Forces and potentials from energy bounds for ¹Σ⁺, ³Σ⁺, ³Π and ¹Π in LiHe³⁺ at R = 1 bohr

Two electrons move in the continuum around fixed nuclei: Li and He are a distance R apart, where R = 1. In atomic units Ĥ = h₁ + h₂ + 1/r₁₂, with h = −∇²/2 − 3/r_Li − 2/r_He. Energies omit the nuclear repulsion, 6/1 = 6. The point group is C∞v, of whose rotations about the z axis only multiples of 45° are used to sort the states. In each of the sectors ¹Σ⁺ (totally symmetric), ³Σ⁺, ³Π (transforming like x) and ¹Π, the levels are E₀ ≤ E₁ ≤ …, with each multiplet counted once. What does an enclosure of E₀ prove about the exact state?

Bounds are rounded outwards (lower ones and ρ down, upper ones up), and the factor 2λ + 2c − s is rounded up. Relative widths come from the printed numbers.

Certified lower bounds on the levels of h include −6.653 (1σ), −4.098 (2σ), −2.567 (1π), −2.177 (3σ), −1.566 (4σ), −1.425 (2π) and −1.221 (3π). Their sums bound the levels of Ĥ, as the repulsion is positive. Bazley's projection, 1/r₁₂ ≥ (Q r₁₂ Q)⁻¹ with Q spanned by the pairs of 46 orbitals, restores part of it:

sector | some low configurations without repulsion | Bazley's E₀ ≥ | Bazley's E₁ ≥
¹Σ⁺ | (1σ)² −13.306, 1σ 2σ −10.751, 1σ 3σ −8.830 | −11.750 | −9.497
³Σ⁺ | 1σ 2σ −10.751, 1σ 3σ −8.830, 1σ 4σ −8.219 | −9.874 | −8.209
³Π | 1σ 1π −9.220, 1σ 2π −8.078, 1σ 3π −7.874 | −8.448 | −7.579
¹Π | 1σ 1π −9.220, 1σ 2π −8.078, 1σ 3π −7.874 | −8.355 | −7.572

A normalized ψ of K correlated Gaussians has λ = ⟨Ĥ⟩ and r = (Ĥ − λ)ψ. Even with half its kinetic energy, h is certified to stay above −11.4. So with T the electrons' kinetic energy and any s > 0, Ĥ + c ≥ (T + s)/2 for c = 22.8 + s/2. Given ρ ≤ E₁ and μ ≥ ⟨r|(Ĥ + c)⁻¹|r⟩, the weighted Temple inequality bounds λ − E₀ by ε = μ(ρ + c)/(ρ − λ). Where Bazley's bound on E₀ is closer, ε is the distance to that. The part χ of ψ orthogonal to the exact state lies above ρ and has ⟨χ|Ĥ − E₀|χ⟩ ≤ ε, so ‖χ‖² ≤ b = ε/(ρ − λ) and ⟨χ|T|χ⟩ ≤ τ = 2ε + (2λ + 2c − s)b. By hydrogen's inequality ⟨χ|1/r|χ⟩ ≤ ‖χ‖‖∇χ‖, its 1/r₁₂ is at most √(bτ), and its Σ1/r over both electrons twice that. For an operator A ≥ 0, √⟨A⟩ obeys the triangle inequality, so the exact mean lies between the two values (√⟨ψ|A|ψ⟩ ± √⟨χ|A|χ⟩)², once the larger is divided by 1 − b. Each step is rounded outwards, with μ covering the rounding of λ, and each ± has one more unit in its last digit for the rounding of the root before it.

¹Σ⁺ has ρ = −9.497, s = 5 and c = 25.3. Some smaller bases give:

K | λ | μ | ε | b | τ | √(T in ψ) ± √τ | exact T
32 | −11.6734 | 0.00231 | 0.0168 | 0.00772 | 0.206 | 2.686 ± 0.455 | [4.9, 10.0]
64 | −11.67429 | 0.000191 | 0.00139 | 0.000639 | 0.0171 | 2.686 ± 0.132 | [6.5, 8.0]
128 | −11.6743665 | 1.30×10⁻⁵ | 0.0000944 | 4.34×10⁻⁵ | 0.00116 | 2.6863 ± 0.0342 | [7.03, 7.41]

At K = 256 (20 s), λ = −11.6743707 and μ = 1.45×10⁻⁶. Rounding up, ε = 0.0000106, b = 0.0000106/2.1773707 = 4.87×10⁻⁶, τ = 2·0.0000106 + 22.26·4.87×10⁻⁶ = 0.000130 and √(bτ) = 2.52×10⁻⁵.

A | mean in ψ | its root ± √(bound in χ) | exact mean | relative width
T | 7.21617 | 2.6863 ± 0.0116 | [7.15, 7.28] | 1.8%
1/r₁₂ | 1.482839 | 1.21772 ± 0.00503 | [1.470, 1.496] | 1.8%
Σ1/r_Li | 5.030723 | 2.24293 ± 0.00711 | [4.998, 5.063] | 1.3%
Σ1/r_He | 2.640607 | 1.62499 ± 0.00711 | [2.617, 2.664] | 1.8%

³Σ⁺ has ρ = −8.209, s = 5 and c = 25.3. Some smaller bases give:

K | λ | μ | ε | b | τ | √(T in ψ) ± √τ | exact T
32 | −9.8613 | 0.00341 | 0.0127 | 0.00769 | 0.225 | 2.822 ± 0.476 | [5.5, 11.0]
64 | −9.86274 | 0.000263 | 0.00272 | 0.00165 | 0.0482 | 2.822 ± 0.221 | [6.7, 9.3]
128 | −9.862831 | 2.20×10⁻⁵ | 0.000228 | 0.000138 | 0.00403 | 2.8219 ± 0.0636 | [7.60, 8.33]

At K = 256 (19 s), λ = −9.8628384 and μ = 3.44×10⁻⁶. Rounding up, ε = 0.0000356, b = 0.0000356/1.6538384 = 2.16×10⁻⁵, τ = 2·0.0000356 + 25.88·2.16×10⁻⁵ = 0.000631 and √(bτ) = 0.000117.

A | mean in ψ | its root ± √(bound in χ) | exact mean | relative width
T | 7.96305 | 2.8219 ± 0.0253 | [7.82, 8.11] | 3.6%
1/r₁₂ | 0.86152 | 0.9282 ± 0.0110 | [0.841, 0.883] | 4.9%
Σ1/r_Li | 4.06949 | 2.0173 ± 0.0154 | [4.00, 4.14] | 3.4%
Σ1/r_He | 3.23948 | 1.7999 ± 0.0154 | [3.18, 3.30] | 3.7%

³Π has ρ = −7.579, s = 5 and c = 25.3 (its Gaussians also reach ³Φ, which Bazley's bound puts above −7.253). Some smaller bases give:

K | λ | μ | ε | b | τ | √(T in ψ) ± √τ | exact T
32 | −8.4389 | 0.00143 | 0.0091 | 0.0106 | 0.323 | 2.381 ± 0.570 | [3.2, 8.9]
64 | −8.43951 | 0.000231 | 0.00476 | 0.00554 | 0.169 | 2.381 ± 0.413 | [3.8, 7.9]
128 | −8.439598 | 4.57×10⁻⁵ | 0.000942 | 0.00110 | 0.0335 | 2.381 ± 0.185 | [4.8, 6.6]

At K = 256 (27 s), λ = −8.439611 and μ = 1.50×10⁻⁵. Rounding up, ε = 0.000309, b = 0.000309/0.860611 = 0.000360, τ = 2·0.000309 + 28.73·0.000360 = 0.0110 and √(bτ) = 0.00199.

A | mean in ψ | its root ± √(bound in χ) | exact mean | relative width
T | 5.6716 | 2.382 ± 0.106 | [5.1, 6.2] | 19%
1/r₁₂ | 0.73164 | 0.8554 ± 0.0448 | [0.65, 0.82] | 23%
Σ1/r_Li | 3.60413 | 1.8985 ± 0.0632 | [3.36, 3.85] | 14%
Σ1/r_He | 2.01523 | 1.4196 ± 0.0632 | [1.83, 2.20] | 18%

¹Π has ρ = −7.572, s = 5 and c = 25.3 (its Gaussians also reach ¹Φ, which Bazley's bound puts above −7.253). Some smaller bases give:

K | λ | μ | ε | b | τ | √(T in ψ) ± √τ | exact T
32 | −8.3325 | 0.00175 | 0.0225 | 0.0296 | 0.902 | 2.375 ± 0.951 | [2.0, 11.4]
64 | −8.33319 | 0.000271 | 0.00632 | 0.00831 | 0.254 | 2.375 ± 0.505 | [3.4, 8.4]
128 | −8.33329 | 4.90×10⁻⁵ | 0.00115 | 0.00152 | 0.0463 | 2.375 ± 0.217 | [4.6, 6.8]

At K = 256 (31 s), λ = −8.333313 and μ = 1.25×10⁻⁵. Rounding up, ε = 0.000292, b = 0.000292/0.761313 = 0.000384, τ = 2·0.000292 + 28.94·0.000384 = 0.0117 and √(bτ) = 0.00212.

A | mean in ψ | its root ± √(bound in χ) | exact mean | relative width
T | 5.6408 | 2.375 ± 0.110 | [5.1, 6.2] | 20%
1/r₁₂ | 0.78072 | 0.8836 ± 0.0462 | [0.70, 0.87] | 22%
Σ1/r_Li | 3.59997 | 1.8974 ± 0.0653 | [3.35, 3.86] | 14%
Σ1/r_He | 1.97746 | 1.4062 ± 0.0653 | [1.79, 2.17] | 19%

The total energy E is E₀ ∈ [λ − ε, λ] plus the centres' own 6. The virial theorem gives the force on a uniform stretch, −R dE/dR = E + ⟨T⟩:

state | E | E + ⟨T⟩ | dE/dR | the frame tends to
¹Σ⁺ | [−5.6744, −5.6743] | [1.4756, 1.6057] | [−1.61, −1.47] | expand
³Σ⁺ | [−3.8629, −3.8628] | [3.9571, 4.2472] | [−4.25, −3.95] | expand
³Π | [−2.4400, −2.4396] | [2.6600, 3.7604] | [−3.8, −2.6] | expand
¹Π | [−2.3337, −2.3333] | [2.7663, 3.8667] | [−3.9, −2.7] | expand

The exact means are ordered (with chains of overlapping ones in braces) as follows.
T: {³Π, ¹Π} < ¹Σ⁺ < ³Σ⁺
1/r₁₂: {³Π, ¹Π, ³Σ⁺} < ¹Σ⁺, where ³Π lies below ³Σ⁺
Σ1/r_Li: {¹Π, ³Π} < ³Σ⁺ < ¹Σ⁺
Σ1/r_He: {¹Π, ³Π} < ¹Σ⁺ < ³Σ⁺